Temple's bound or Lehmann's? 6 electrons in 6 orbitals of the cation N=[C+]O with its N–C bond stretched to 3.00 Å

The cation CH₂NO⁺ (SMILES N=[C+]O), with its N–C bond stretched from 1.15 to 3.00 Å. It lies in the xy plane. Bond lengths in Å: C–O 1.20. We keep 6 electrons in 6 localized RHF/6-31G orbitals, and freeze the other 16. Filled in the mean field: 1 = sp(C), 2 = p(N), 3 = pz(N). Empty: 4 = p(C), 5 = πz*(C–O), 6 = p′(N).
H = Σ h_pq E_pq + ½ Σ (pq|rs) (E_pq E_rs − δ_qr E_ps), where E_pq = a†_p↑ a_q↑ + a†_p↓ a_q↓. It is defined by these rounded integrals, in millihartree, with h_pq = h_qp and (pq|rs) = (qp|rs) = (rs|pq). Any others are small, and are set to zero.
h11 = −2384, h22 = −2723, h33 = −2724, h44 = −1899, h55 = −1860, h66 = −2939, h12 = 1, h14 = 3, h16 = −38, h24 = 47, h26 = 2, h35 = 41, h46 = −1
(11|11) = 669, (11|22) = 196, (11|33) = 195, (11|44) = 558, (11|55) = 546, (11|66) = 226, (22|22) = 653, (22|33) = 588, (22|44) = 170, (22|55) = 167, (22|66) = 638, (33|33) = 654, (33|44) = 169, (33|55) = 167, (33|66) = 638, (44|44) = 586, (44|55) = 526, (44|66) = 190, (55|55) = 574, (55|66) = 187, (66|66) = 806
(14|14) = 95, (15|15) = 91, (23|23) = 33, (26|26) = 40, (36|36) = 40, (45|45) = 27
(11|16) = −29, (11|24) = 18, (11|35) = 14, (22|16) = 18, (22|24) = −29, (22|35) = −21, (33|16) = 18, (33|24) = −25, (33|35) = −25, (44|14) = −7, (44|16) = −24, (44|24) = 19, (44|35) = 14, (55|16) = −23, (55|24) = 17, (55|35) = 15, (66|16) = 24, (66|24) = −27, (66|35) = −23
(12|14) = 5, (13|15) = 4, (14|46) = −6, (15|56) = −6

The aim is a narrow proved window on the lowest singlet level of one symmetry. The exact low levels and their states were computed first, by diagonalization. No proof relies on them, but they were used to pose the problem, and help to choose the symmetry, where to start, which bounds to try or keep and when to stop. A ket such as |2u200d⟩ is the normalized, spin-adapted configuration with those occupations n1, n2, …, where u and d are single electrons that raise and lower the running spin by ½ (Condon–Shortley phases, creators in orbital order). Numbers are shown rounded, so 0.00 need not be exactly zero, and bounds are rounded outwards. Any number whose inputs aren't all shown comes from unrounded values, and a list of the lowest or largest may stop within a tie.

Setting up
Every term of H conserves the parity of n3 + n5. E₁ ≤ E₂ ≤ … are the levels of H on the 95 singlet configurations of 6 electrons with n3 + n5 even.
Measure energies from ⟨2u200d|H|2u200d⟩ = −9874. The mean field of |2u200d⟩, F_pq = h_pq + Σ_r n_r [(pq|rr) − ½(pr|rq)], has F11 = −903, F22 = −243.5, F33 = −490.5, F44 = −180, F55 = −171, F66 = −230 and F24 = −13.5, with the rest at most 4 in size.
The lowest diagonal energies:
  |2u200d⟩ at 0
  ⟨222000|H|222000⟩ = F22 − F66 + ½(22|22) + ½(66|66) − (22|66) − (26|26) = −243.5 + 230 + ½·653 + ½·806 − 638 − 40 = 38 (p′(N) → p(N))
  ⟨202002|H|202002⟩ = F66 − F22 + ½(22|22) + ½(66|66) − (22|66) − (26|26) = −230 + 243.5 + ½·653 + ½·806 − 638 − 40 = 65 (p(N) → p′(N))
  |220002⟩ at 70

A trial state for E₁
Let ψ be the normalized lowest state in a trial space of selected configurations, with the mean μ (an upper bound), the residual r = (H − μ)ψ and the variance σ² = |r|². Select |2u200d⟩. Then μ = 0.0 and σ² = 17600. Adding a configuration f, with residual r and Δ = H_ff − μ, should lower μ by the second-order gain √(Δ²/4 + r²) − Δ/2 ≈ r²/Δ. Each addition cancels its share of σ², but brings new residuals.
Candidates to add:
  |0u220d⟩ (sp(C)² → p(C)²): r = 95, Δ = 659, gain 13, share 51%
  |0u202d⟩ (sp(C)² → πz*²): r = 91, Δ = 705, gain 12, share 47%
Add both. Then μ = −23.68 and σ² = 489. If the first level is E and the second is at least β > μ, then ⟨(H − E)(H − β)⟩ ≥ 0 gives Temple's bound E ≥ μ − σ²/(β − μ), whose last term is the loss.

How many states to follow
The eigenvalues θ₁ ≤ θ₂ ≤ … of H in a trial space of selected configurations (Ritz values) bound the levels from above. Their unit vectors φ_k, with the largest coefficient positive, have residuals r_k = (H − θ_k)φ_k outside that space. Select |2u200d⟩, |222000⟩, |202002⟩, |ud2u0d⟩, |0u220d⟩, |0u202d⟩, |220002⟩ and |002202⟩. Their matrix's lower triangle:
  |2u200d⟩: 0
  |222000⟩: 2.8, 38
  |202002⟩: 2.8, 40, 65
  |ud2u0d⟩: −2.1, 0, 0, 152.5
  |0u220d⟩: 95, 0, 0, 2.8, 659
  |0u202d⟩: 91, 0, 0, 0, 27, 705
  |220002⟩: 0, 40, 33, 0, 0, 0, 70
  |002202⟩: 0, 0, 95, 0, 2.8, 0, 0, 704
The lowest Ritz values are −23.9, 2.1, 28.3, 129.0 and 152.5, and |r₁|² = 521. As no β can pass θ₂, Temple's bound for φ₁ must lose at least 521/26 = 20. Lehmann's bound is Temple's for m states at once. If level m + 1 is at least β > θ_m, then levels 1 to m are at least the eigenvalues, in order, of the matrix L_kl = θ_k δ_kl − r_k·r_l/√((β − θ_k)(β − θ_l)).
Up to E₅, the exact levels have gaps of over 25 above E₂ and E₃. A proof was sought for each. To show Lehmann's bound, the gap above E₃ was picked, by comparing the results for two or more states. For comparison, first follow two states.

A lower bound on E₃
A short sum of squares and the bootstrap with a penalty were tried first, without success. Gershgorin's theorem, with positive weights w, comes from a square (w_g c_f ± w_f c_g)² in the amplitudes of each two coupled configurations. Outside a chosen model space, it puts H above the diagonal matrix G_f = H_ff − R_f/w_f, with R_f = Σ |H_fg| w_g over the others outside. If the model space has m configurations, then by min-max level m + 1 is at least the lowest row G_f.
Take |2u200d⟩ and |222000⟩ as the model space. Equal weights give:
  |202002⟩: 65 − (95 to |002202⟩ + 91 to |002022⟩ + 33 to |220002⟩ + 40 to 7 others) = −194
  |220002⟩: 70 − (95 to |020202⟩ + 91 to |020022⟩ + 33 to |202002⟩ + 35 to 6 others) = −184
The other 91 rows are at least −163. So E₃ ≥ −194. No weights can lift every row above a configuration's second-order energy, the lowest root of t = H_ff − Σ H_fg²/(H_gg − t), since each neighbour g needs w_g ≥ |H_fg| w_f/(H_gg − t). The lowest root, for |202002⟩, is t = 65 − 33²/(70 − t) − 95²/(704 − t) − 91²/(750 − t) − … = 19. The true limit for weights is 6 (computed), the lowest level outside the model space if every coupling is made negative. To reach a target t, start at w = 1 and keep raising each weight to the first whole number above R_f/(H_ff − t).
Take the target t = −5, which bisection finds to be the highest multiple of 5 that weights of up to 20 reach. 14 rows fall short, the worst needing 259/70 = 3.7 for |202002⟩, 254/75 = 3.4 for |220002⟩ and 344/208 = 1.7 for |2u2d00⟩. The weights settle at 12 for |202002⟩; 11 for |220002⟩; 2 to 3 for 22 more; 1 elsewhere. For example:
  |202002⟩: 65 − (33·11 to |220002⟩ + 95·2 to |002202⟩ + 240 to 8 others)/12 = −1
  |220002⟩: 70 − (33·12 to |202002⟩ + 95·2 to |020202⟩ + 233 to 7 others)/11 = −4
So E₃ ≥ −5.

Trial states for E₁
Select |2u200d⟩, |222000⟩, |202002⟩, |ud2u0d⟩, |0u220d⟩, |0u202d⟩, |220002⟩ and |002202⟩, and follow two states. Then θ = (−23.9, 2.1) and |r|² = (521, 15300). Here φ₁ = 0.98|2u200d⟩ − 0.13|0u220d⟩ − 0.12|0u202d⟩ − 0.05|222000⟩ + …; φ₂ = 0.83|222000⟩ − 0.50|202002⟩ − 0.24|220002⟩ + 0.07|002202⟩ + …. With β = −5, which isn't above θ₂, there's no bound yet.
Now follow three states.

A lower bound on E₄
A short sum of squares and the bootstrap with a penalty were tried first, without success.
Take |2u200d⟩, |222000⟩ and |202002⟩ as the model space. Equal weights give:
  |220002⟩: 70 − (95 to |020202⟩ + 91 to |020022⟩ + 8.5 to |u2020d⟩ + 26.9 to 5 others) = −151
  |2ud0ud⟩: 142 − (95 to |0ud2ud⟩ + 43 to |20udud⟩ + 25.5 to |2u002d⟩ + 51.2 to 12 others) = −73
  |ududud⟩: 343 − (111 to |uuddud⟩ + 92.6 to |uuuddd⟩ + 65.5 to |uududd⟩ + 237 to 21 others) = −163
The other 89 rows are at least −141. So E₄ ≥ −163. The lowest root, for |220002⟩, is t = 70 − 95²/(709 − t) − 91²/(751 − t) − 7.1²/(184 − t) − … = 44. The true limit for weights is 42 (computed).
Take the target t = 35, which bisection finds to be the highest multiple of 5 that weights of up to 40 reach. 16 rows fall short, the worst needing 221/35 = 6.3 for |220002⟩, 255/121 = 2.1 for |2uu0dd⟩ and 344/168 = 2.0 for |2u2d00⟩. The weights settle at 24 for |220002⟩; 9 for |ud2u0d⟩; 6 for |u2d0ud⟩, |2u2d00⟩ and |uu2d0d⟩; 5 for |2u0d02⟩ and |22u0d0⟩; 2 to 4 for 19 more; 1 elsewhere. For example:
  |220002⟩: 70 − (95·4 to |020202⟩ + 91·4 to |020022⟩ + 83 to 6 others)/24 = 36
  |ud2u0d⟩: 152.5 − (117·6 to |uu2d0d⟩ + 30·6 to |2u2d00⟩ + 148 to 15 others)/9 = 38
So E₄ ≥ 35.

Trial states for E₁
Select |2u200d⟩, |222000⟩, |202002⟩, |ud2u0d⟩, |0u220d⟩, |0u202d⟩, |220002⟩ and |002202⟩, and follow three states. Then θ = (−23.9, 2.1, 28.3) and |r|² = (521, 15300, 13500). Here φ₁ = 0.98|2u200d⟩ − 0.13|0u220d⟩ − 0.12|0u202d⟩ − 0.05|222000⟩ + …; φ₂ = 0.83|222000⟩ − 0.50|202002⟩ − 0.24|220002⟩ + 0.07|002202⟩ + …; φ₃ = 0.71|220002⟩ − 0.66|202002⟩ − 0.20|222000⟩ + 0.09|002202⟩ + …. With β = 35, L11 = −23.92 − 521/58.9 = −32.8, L22 = 2.1 − 15300/32.9 = −463, L33 = 28.26 − 13520/6.74 = −1978, L12 = 718/√(58.9·32.9) = 16, L13 = −687/√(58.9·6.74) = −34 and L23 = 2840/√(32.9·6.74) = 190. Its eigenvalues give E₁ ≥ −2010, E₂ ≥ −440 and E₃ ≥ −32. From here, aim for a window of at most 0.5 on E₁.
Large residuals:
  |ud2002⟩: H_ff = 790, r₁ = −0.982·11 − 0.13·6 − 0.12·6 − 0.024·1.4 + … = −12, r₂ = −1.1, r₃ = −0.36
  |022200⟩: H_ff = 717, r₁ = −4.8, r₂ = 0.827·95 + 0.068·40 − 0.0050·2.8 = 81, r₃ = −15
  |022020⟩: H_ff = 763, r₁ = −4.7, r₂ = 0.827·91 − 0.0041·2.8 = 75, r₃ = −18
  |020202⟩: H_ff = 709, r₁ = 2.9, r₂ = −21, r₃ = 0.71·95 + 0.093·33 = 71
  |020022⟩: H_ff = 751, r₁ = 2.6, r₂ = −22, r₃ = 0.71·91 = 65
  |002022⟩: H_ff = 750, r₁ = −2.5, r₂ = −44, r₃ = −0.66·91 + 0.093·27 + 0.0059·2.8 = −58
This step's goal is to bring the window on E₁ below 0.46. Steps of up to five configurations were tried, but the best of each size falls short of that, so settle for a smaller one. Add |022200⟩, |020202⟩ and |020022⟩, the best three of these for the window on E₁. Then θ = (−24.0, −9.8, 15.7) and |r|² = (535, 6580, 4550). With β = 35, L11 = −24.0 − 535/59.0 = −33, L22 = −9.8 − 6580/44.8 = −157, L33 = 15.7 − 4550/19.3 = −220, L12 = 586/√(59.0·44.8) = 11, L13 = 114/√(59.0·19.3) = 3.4 and L23 = 1894/√(44.8·19.3) = 64.4. Its eigenvalues give E₁ ≥ −261, E₂ ≥ −119 and E₃ ≥ −32. Choosing by |r₂| gives θ = (−24.1, −16.8, 22.7), |r|² = (514, 1110, 9190), E₁ ≥ −744. Choosing by |r₃| gives θ = (−24.0, −2.0, 10.4), |r|² = (509, 12600, 724), E₁ ≥ −353.
Large residuals:
  |ud2002⟩: H_ff = 790, r₁ = −12, r₂ = −1.7, r₃ = 0.41
  |u0220d⟩: H_ff = 474, r₁ = −0.40, r₂ = −4.3, r₃ = 8.8
  |022020⟩: H_ff = 763, r₁ = −8.9, r₂ = 75, r₃ = −1.4
  |0u2d02⟩: H_ff = 1125, r₁ = −0.59, r₂ = −5.1, r₃ = 10
  |002022⟩: H_ff = 750, r₁ = −1.6, r₂ = −28, r₃ = 64
This step's goal is to bring the window on E₁ below 0.46. Steps of up to four configurations were tried, but the best of each size falls short of that, so settle for a smaller one. Add |022020⟩ and |002022⟩, the best two of these for the window on E₁. Then θ = (−24.2, −18.5, 10.3) and |r|² = (440, 239, 512). With β = 35, L11 = −24.24 − 440/59.2 = −31.7, L22 = −18.5 − 239/53.5 = −23.0, L33 = 10.3 − 512/24.7 = −10.4, L12 = −64.1/√(59.2·53.5) = −1.1, L13 = −14.8/√(59.2·24.7) = −0.39 and L23 = −48.6/√(53.5·24.7) = −1.3. Its eigenvalues give E₁ ≥ −31.9, E₂ ≥ −23.0 and E₃ ≥ −10.3. Choosing by |r₃| gives θ = (−24.0, −11.2, 10.2), |r|² = (524, 5870, 451), E₁ ≥ −140.9.
The largest |r| are 12 on |ud2002⟩, 9.9 on |0u2d02⟩ and 9.9 on |022u0d⟩. Totals above each cut:
  above 10: one configuration, gain 0.17, 0.015, 0.000053, share 32%, 5%, 0.008%
  above 5: 12 configurations, gain 0.55, 0.33, 0.88, share 92%, 86%, 91%
  above 3: 17 configurations, gain 0.65, 0.41, 1.0, share 97%, 98%, 99.6%
  above 0.5: 23 configurations, gain 0.72, 0.43, 1.1, share 99.94%, 99.91%, 99.96%
Here the gains are second-order estimates, and the shares are parts of |r|², for each state in turn. This step's goal is to bring the window on E₁ below 0.46. Of the cuts on |r| that were tried (10, 5 and 3), take the highest that meets the goal. Add all above 3, and then any whose new residuals are above it, which takes the trial space from 13 to 31 configurations. Then θ = (−24.88, −18.92, 9.22) and |r|² = (26.2, 17.0, 30.3). With β = 35, L11 = −24.881 − 26.2/59.9 = −25.318, L22 = −18.9197 − 17.0/53.9 = −19.24, L33 = 9.221 − 30.3/25.8 = 8.047, L12 = −1.31/√(59.9·53.9) = −0.023, L13 = −0.519/√(59.9·25.8) = −0.013 and L23 = −1.57/√(53.9·25.8) = −0.042. Its eigenvalues give E₁ ≥ −25.32, E₂ ≥ −19.24 and E₃ ≥ 8.04.

Result
Here φ₁ = 0.96|2u200d⟩ − 0.20|222000⟩ − 0.13|0u220d⟩ − 0.11|0u202d⟩ + …; φ₂ = 0.82|222000⟩ − 0.40|202002⟩ − 0.31|220002⟩ + 0.22|2u200d⟩ + …; φ₃ = 0.70|220002⟩ − 0.69|202002⟩ − 0.10|020202⟩ + 0.10|002202⟩ + ….
So E₁ lies in [−25.32, −24.88], a window of 0.44. Also E₂ lies in [−19.24, −18.91] and E₃ lies in [8.04, 9.23]. Diagonalization gives E₁ = −24.99, E₂ = −18.965, E₃ = 9.14 and E₄ = 60 (computed). Even with the exact E₂ as β, Temple's bound for φ₁ would lose 26.2/5.9 = 4.4.